Barta's bound for the XXZ model on a 10-site fragment of the simple cubic lattice

For 10 spins 1/2, H = Σ (SᵢˣSⱼˣ + SᵢʸSⱼʸ + 2 SᵢᶻSⱼᶻ) over 11 bonds: 1–2, 1–4, 2–3, 2–5, 4–5, 5–6, 6–7, 6–9, 7–10, 8–9, 9–10. Bound the lowest energy E with total Sᶻ = 0, and the step from E to the lowest energy with Sᶻ = 1.

Bounds are rounded outwards (lower ones down, upper ones up) unless marked “about”, and the stars' minima are rounded down. Errors and the step's range come from the printed bounds.

Rotating the sublattice {1,3,5,7,9} by π about z (Marshall) makes every exchange element −1/2, so E ≥ min Hψ/ψ for any ψ > 0 on the 252 configurations with 5 spins down. If a counts antiparallel bonds, ψ = 1 has Hψ/ψ = 5.5 − 1.5a. As a is at most 11 and averages 11×2×5×5/(10×9) = 55/9, −11 ≤ E ≤ −3.666.

Take ψ = tᵃ with t = 1.56. Exchanging an antiparallel bond's spins adds −½t^(the change in a) to the diagonal energy. The worst configuration at each a:
a | configurations | down spins of the worst | Hψ/ψ
11 | 2 | {1,3,5,7,9} | −5.5 − ½(4t⁻² + 4t⁻³ + 3t⁻⁴) ≥ −7.102
9 | 18 | {2,4,6,7,8} | −3.5 − ½(t² + 2 + 3t⁻² + 2t⁻³ + t⁻⁴) ≥ −6.682
8 | 24 | {1,3,5,6,9} | −2.5 − ½(t³ + t + 1 + t⁻¹ + 3t⁻² + t⁻³) ≥ −6.747
7 | 48 | {1,3,6,7,9} | −1.5 − ½(t⁴ + 4 + 2t⁻¹) ≥ −7.103
6 | 72 | {2,5,6,7,8} | −0.5 − ½(t³ + 2t² + t + 2) ≥ −6.612
5 | 56 | {3…7} | 0.5 − ½(t⁴ + 3t² + 1) ≥ −6.612
4 | 24 | {2,3,5,6,7} | 1.5 − ½(t⁴ + 2t³ + t²) ≥ −6.475
3 | 6 | {1,2,4,5,8} | 2.5 − ½(t⁴ + 2t²) ≥ −2.895
1 | 2 | {1…5} | 4.5 − ½(t⁴) ≥ 1.538
So E ≥ −7.103. Raising t worsens the row a = 7, and lowering it a = 11. Numerically, those values of a hold 6.7% and 60% of the true state's weight.

For comparison, a star of d bonds with Sᶻ = m has its lowest level at −Δ/4 − ½√((d+1)²/4 + (Δ² − 1)m²) if |m| ≤ (d − 1)/2, where Δ = 2 is the zz coupling. Its polarized states, at Δd/4, lie higher. H is the sum of the stars of 1, 2 and 3 bonds around {1,3,5,7,9}, with the minima −0.5 − 2/4, −0.5 − ½√(1.5² + 3×0.5²) and −0.5 − ½√(2² + 3×1²), so E ≥ −1 − 2×1.367 − 2×1.823 = −7.38.

The eigenvector certifies −6.56422 ≤ E ≤ −6.56421. Barta's and Rayleigh's bounds, each optimized, with parameters counted after symmetry and errors relative to that upper end:
  tᵃ (1 parameter): −7.103 (8.2%) and −6.259 (4.6%)
  a factor per bond (6 parameters): −6.944 (5.8%) and −6.367 (3.0%)
  + pairs at distance 2 (12 parameters): −6.711 (2.2%) and −6.497 (1.0%)
  + all pairs (20 parameters): −6.637 (1.1%) and −6.5547 (0.14%)
Rayleigh's best t is about 1.996, and at its unrounded value Barta's bound is about −16.4.

With 4 spins down, such functions give [−6.131, −6.0507]. So by them alone the step lies between −6.131 + 6.5547 = 0.4237 and −6.0507 + 6.637 = 0.5863. That sector's eigenvector certifies [−6.05320, −6.05319], and the two eigenvectors narrow the difference to [0.51101, 0.51103].